The zero-point energy of springs on a graph of six sites and seven bonds

Each site has a position x and a momentum p = −i∂/∂x. Enclose the lowest eigenvalue E₀ of
  (a) 2H = Σ pᵢ² + x₁² + 4x₂² + x₃² + x₄² + 4x₅² + x₆² + 4(x₁ − x₂)² + 2(x₂ − x₃)² + (x₂ − x₄)² + 2(x₃ − x₄)² + (x₃ − x₅)² + 2(x₄ − x₅)² + 4(x₅ − x₆)²
  (b) 2H = Σ pᵢ² + 2x₁² + 2x₂² + 3x₃² + 3x₄² + 2x₅² + 2x₆² + 3(x₁ − x₂)² + 4(x₂ − x₃)² + 4(x₂ − x₄)² + 4(x₃ − x₄)² + 4(x₃ − x₅)² + 4(x₄ − x₅)² + 3(x₅ − x₆)²

Bounds are rounded outwards (lower ones down, upper ones up), and the rounded matrix W has its diagonal lowered where the proof needs it. Percentages come from the rounded numbers as printed.

(a) The potential is xᵀKx/2, with K = [[5, −4, 0, 0, 0, 0], [−4, 11, −2, −1, 0, 0], [0, −2, 6, −2, −1, 0], [0, −1, −2, 6, −2, 0], [0, 0, −1, −2, 11, −4], [0, 0, 0, 0, −4, 5]]. Dropping the springs gives E₀ ≥ 4, and a product of Gaussians gives E₀ ≤ ½Σ√Kᵢᵢ = √5 + √6 + √11 ≤ 8.0022. The exact answer is ½ tr √K, so let W be a rounded, symmetric √K. With A = ∇ + Wx and R = K − W², 2H = A†·A + ΣWᵢᵢ + xᵀRx. If R is diagonally dominant then R ⪰ 0, and ½ tr W is a lower bound. The energy of the state exp(−xᵀWx/2) exceeds that by ¼ tr(RW⁻¹), which is at most (tr R)/(4w) if W ⪰ w > 0.

Keeping only the diagonal and the bonds, take W = [[1.9, −0.8, 0, 0, 0, 0], [−0.8, 3.1, −0.4, −0.2, 0, 0], [0, −0.4, 2.2, −0.5, −0.2, 0], [0, −0.2, −0.5, 2.2, −0.4, 0], [0, 0, −0.2, −0.4, 3.1, −0.8], [0, 0, 0, 0, −0.8, 1.9]].
Then R = [[0.75, 0, −0.32, −0.16, 0, 0], [0, 0.55, 0.02, −0.14, −0.16, 0], [−0.32, 0.02, 0.71, 0.04, −0.14, −0.16], [−0.16, −0.14, 0.04, 0.71, 0.02, −0.32], [0, −0.16, −0.14, 0.02, 0.55, 0], [0, 0, −0.16, −0.32, 0, 0.75]], whose diagonal dominates by 0.27, 0.23, 0.03, 0.03, 0.23, 0.27. So E₀ ≥ 7.2. Gershgorin's discs give w = 1.1, and E₀ ≤ 7.2 + 4.02/(4·1.1) = 357/44 ≤ 8.1137, which does not improve on the earlier upper bound.

Take W = [[2.02, −0.76, −0.08, −0.04, −0.02, 0], [−0.76, 3.14, −0.38, −0.22, −0.02, −0.02], [−0.08, −0.38, 2.3, −0.46, −0.22, −0.04], [−0.04, −0.22, −0.46, 2.3, −0.38, −0.08], [−0.02, −0.02, −0.22, −0.38, 3.14, −0.76], [0, −0.02, −0.04, −0.08, −0.76, 2.02]].
Then R = [[0.3336, −0.118, 0.034, −0.0388, 0.0552, −0.0368], [−0.118, 0.3692, −0.1, −0.0176, −0.072, 0.0552], [0.034, −0.1, 0.2976, −0.0576, −0.0176, −0.0388], [−0.0388, −0.0176, −0.0576, 0.2976, −0.1, 0.034], [0.0552, −0.072, −0.0176, −0.1, 0.3692, −0.118], [−0.0368, 0.0552, −0.0388, 0.034, −0.118, 0.3336]], whose diagonal dominates by 0.0508, 0.0064, 0.0496, 0.0496, 0.0064, 0.0508. So E₀ ≥ 7.46. Gershgorin's discs give w = 1.12, and E₀ ≤ 7.46 + 2.0008/(4·1.12) ≤ 7.9067.

Hence 7.46 ≤ E₀ ≤ 7.9067, a gap of 11% of the upper bound on what the springs add (7.9067 − 4 = 3.9067). Numerically (uncertified) E₀ ≈ 7.6589, so the upper bound has 55% of the slack.

(b) Now K = [[5, −3, 0, 0, 0, 0], [−3, 13, −4, −4, 0, 0], [0, −4, 15, −4, −4, 0], [0, −4, −4, 15, −4, 0], [0, 0, −4, −4, 13, −3], [0, 0, 0, 0, −3, 5]]. Without springs, E₀ ≥ 2√2 + √3 ≥ 4.5604, and a product of Gaussians gives E₀ ≤ ½Σ√Kᵢᵢ = √5 + √13 + √15 ≤ 9.7147.

Keeping only the diagonal and the bonds, take W = [[1.9, −0.6, 0, 0, 0, 0], [−0.6, 3.2, −0.6, −0.6, 0, 0], [0, −0.6, 3.4, −0.6, −0.6, 0], [0, −0.6, −0.6, 3.4, −0.6, 0], [0, 0, −0.6, −0.6, 3.2, −0.6], [0, 0, 0, 0, −0.6, 1.9]].
Then R = [[1.03, 0.06, −0.36, −0.36, 0, 0], [0.06, 1.68, −0.4, −0.4, −0.72, 0], [−0.36, −0.4, 2.36, −0.64, −0.4, −0.36], [−0.36, −0.4, −0.64, 2.36, −0.4, −0.36], [0, −0.72, −0.4, −0.4, 1.68, 0.06], [0, 0, −0.36, −0.36, 0.06, 1.03]], whose diagonal dominates by 0.25, 0.1, 0.2, 0.2, 0.1, 0.25. So E₀ ≥ 8.5. Gershgorin's discs give w = 1.3, and E₀ ≤ 8.5 + 10.14/(4·1.3) = 10.45, which does not improve on the earlier upper bound.

Take W = [[2.1, −0.56, −0.08, −0.08, −0.02, 0], [−0.56, 3.42, −0.64, −0.64, −0.12, −0.02], [−0.08, −0.64, 3.66, −0.64, −0.64, −0.08], [−0.08, −0.64, −0.64, 3.66, −0.64, −0.08], [−0.02, −0.12, −0.64, −0.64, 3.42, −0.56], [0, −0.02, −0.08, −0.08, −0.56, 2.1]].
Then R = [[0.2632, −0.0136, 0.0384, 0.0384, −0.0592, −0.0352], [−0.0136, 0.156, −0.0016, −0.0016, −0.0208, −0.0592], [0.0384, −0.0016, 0.3628, −0.1472, −0.0016, 0.0384], [0.0384, −0.0016, −0.1472, 0.3628, −0.0016, 0.0384], [−0.0592, −0.0208, −0.0016, −0.0016, 0.156, −0.0136], [−0.0352, −0.0592, 0.0384, 0.0384, −0.0136, 0.2632]], whose diagonal dominates by 0.0784, 0.0592, 0.1356, 0.1356, 0.0592, 0.0784. So E₀ ≥ 9.18. Gershgorin's discs give w = 1.36, and E₀ ≤ 9.18 + 1.564/(4·1.36) = 9.4675.

Hence 9.18 ≤ E₀ ≤ 9.4675, a gap of 5.9% of the upper bound on what the springs add (9.4675 − 4.5604 = 4.9071). Numerically E₀ ≈ 9.3223, so the upper bound has 51% of the slack.